A waveguide of width 3 with two bulges

x | 0 | 1 | 4 | 6 | 12 | 14 | 20 | 24
ceiling | 3 | 3 | 5 | 2 | 3 | 2 | −1 | −2
floor | 0 | 1 | 0 | −1 | −2 | −4 | −4 | −5

Two hard walls run straight between these heights, and level beyond them. Bound the eigenvalues λₙ of −∇² below the continuum.

Bounds are rounded outwards (lower ones down, upper ones up), and all levels with the potential V are rounded down. Gaps and percentages come from the printed numbers.

The continuum's edge is π²/9 = 1.096623. A cross-section of width w costs at least V = π²/w², so the lowest level of −f″ + Vf is a lower bound. Trial states f(x) times the local transverse ground state instead see W = V + (π²(a² + ab + b²)/3 + (a − b)²/4)/w², where a and b are the floor's and ceiling's slopes. So every level of −f″ + Wf is an upper bound (Born–Huang).

x | w | a, b | Ww²
0 to 1 | 3 to 2 | 1, 0 | 4π²/3 + 1/4 = 13.41
1 to 4 | 2 to 5 | −1/3, 2/3 | 10π²/9 + 1/4 = 11.22
4 to 6 | 5 to 3 | −1/2, −3/2 | 25π²/12 + 1/4 = 20.81
6 to 12 | 3 to 5 | −1/6, 1/6 | 109π²/108 + 1/36 = 9.989
12 to 14 | 5 to 6 | −1, −1/2 | 19π²/12 + 1/16 = 15.69
14 to 20 | 6 to 3 | 0, −1/2 | 13π²/12 + 1/16 = 10.75
20 to 24 | 3 | −1/4, −1/4 | 17π²/16 = 10.49

At the energy edge − κ², the solution that decays on the left starts with f′/f = κ. By Sturm, a level lies lower exactly if f has a node or ends with f′/f < −κ. In unit steps, integrate with each step's least V at κ = 0.84, and with its largest W at κ = 0.72. The integration carries unrounded values.

to x | w there | least V | f′/f | largest W | f′/f
1 | 2 | 1.097 | 0.840 | 3.352 | 1.619
2 | 3 | 1.097 | 0.840 | 2.804 | 1.498
3 | 4 | 0.617 | 0.589 | 1.246 | 0.917
4 | 5 | 0.395 | 0.373 | 0.701 | 0.550
5 | 4 | 0.395 | 0.275 | 1.301 | 0.786
6 | 3 | 0.617 | 0.386 | 2.312 | 1.270
7 | 10/3 | 0.888 | 0.611 | 1.110 | 0.827
8 | 11/3 | 0.734 | 0.594 | 0.899 | 0.639
9 | 4 | 0.617 | 0.518 | 0.743 | 0.495
10 | 13/3 | 0.526 | 0.432 | 0.624 | 0.363
11 | 14/3 | 0.453 | 0.346 | 0.532 | 0.231
12 | 5 | 0.395 | 0.260 | 0.459 | 0.086
13 | 11/2 | 0.326 | 0.153 | 0.628 | 0.124
14 | 6 | 0.274 | 0.027 | 0.519 | 0.056
15 | 11/2 | 0.274 | −0.092 | 0.356 | −0.174
16 | 5 | 0.326 | −0.174 | 0.430 | −0.404
17 | 9/2 | 0.395 | −0.207 | 0.531 | −0.767
18 | 4 | 0.487 | −0.141 | 0.672 | −2.638
19 | 7/2 | 0.617 | 0.079 | 0.878 | node
20 | 3 | 0.806 | 0.416 | 1.195 | –
21 | 3 | 1.097 | 0.740 | 1.165 | –
22 | 3 | 1.097 | 0.821 | 1.165 | –
23 | 3 | 1.097 | 0.836 | 1.165 | –
24 | 3 | 1.097 | 0.839 | 1.165 | –

The first ends above −0.84 with no node, so no level is below 0.3910. The second has a node, so λ₁ ≤ 0.5783. These and finer steps give these levels, where with V only the first is a bound:

step | levels with V | with W
1 | 0.4065, 0.6282, 0.6898, 0.8821, 1.0825 | 0.5636, 0.7778, 1.0595
1/4 | 0.4284, 0.6718, 0.7697, 0.9288 | 0.5270, 0.7367, 1.0016
1/32 | 0.4355, 0.6837, 0.7984, 0.9439 | 0.5175, 0.7254, 0.9848

Cutting off a lead 1.5 widths down with a Robin wall of coefficient κ leaves a tail that costs at least its threshold minus κ². So λₙ is at least the smaller of that and the cut region's n-th level, which finite elements bound by Lehmann–Goerisch. The same functions, with tails that decay at the rate κ, give upper bounds. Binding is the edge minus the upper bound.

n | κ | lower | upper | binding/edge | gap/binding
1 | 0.7711 | 0.501785 | 0.501786 | 54.2% | 0.00017%
2 | 0.6342 | 0.694304 | 0.694305 | 36.7% | 0.00025%
3 | 0.3995 | 0.936979 | 0.936983 | 14.6% | 0.0025%
4 | 0.2504 | 1.03387 | 1.03389 | 5.72% | 0.032%

Neumann cuts at x = 0 and 24 leave level 5 at or above 1.158, so exactly four levels lie below the edge. Of the binding energies of the first four, in steps of 1/32, V gives 111%, 103%, 187% and 243%, and W gives 97%, 92%, 70% and nothing.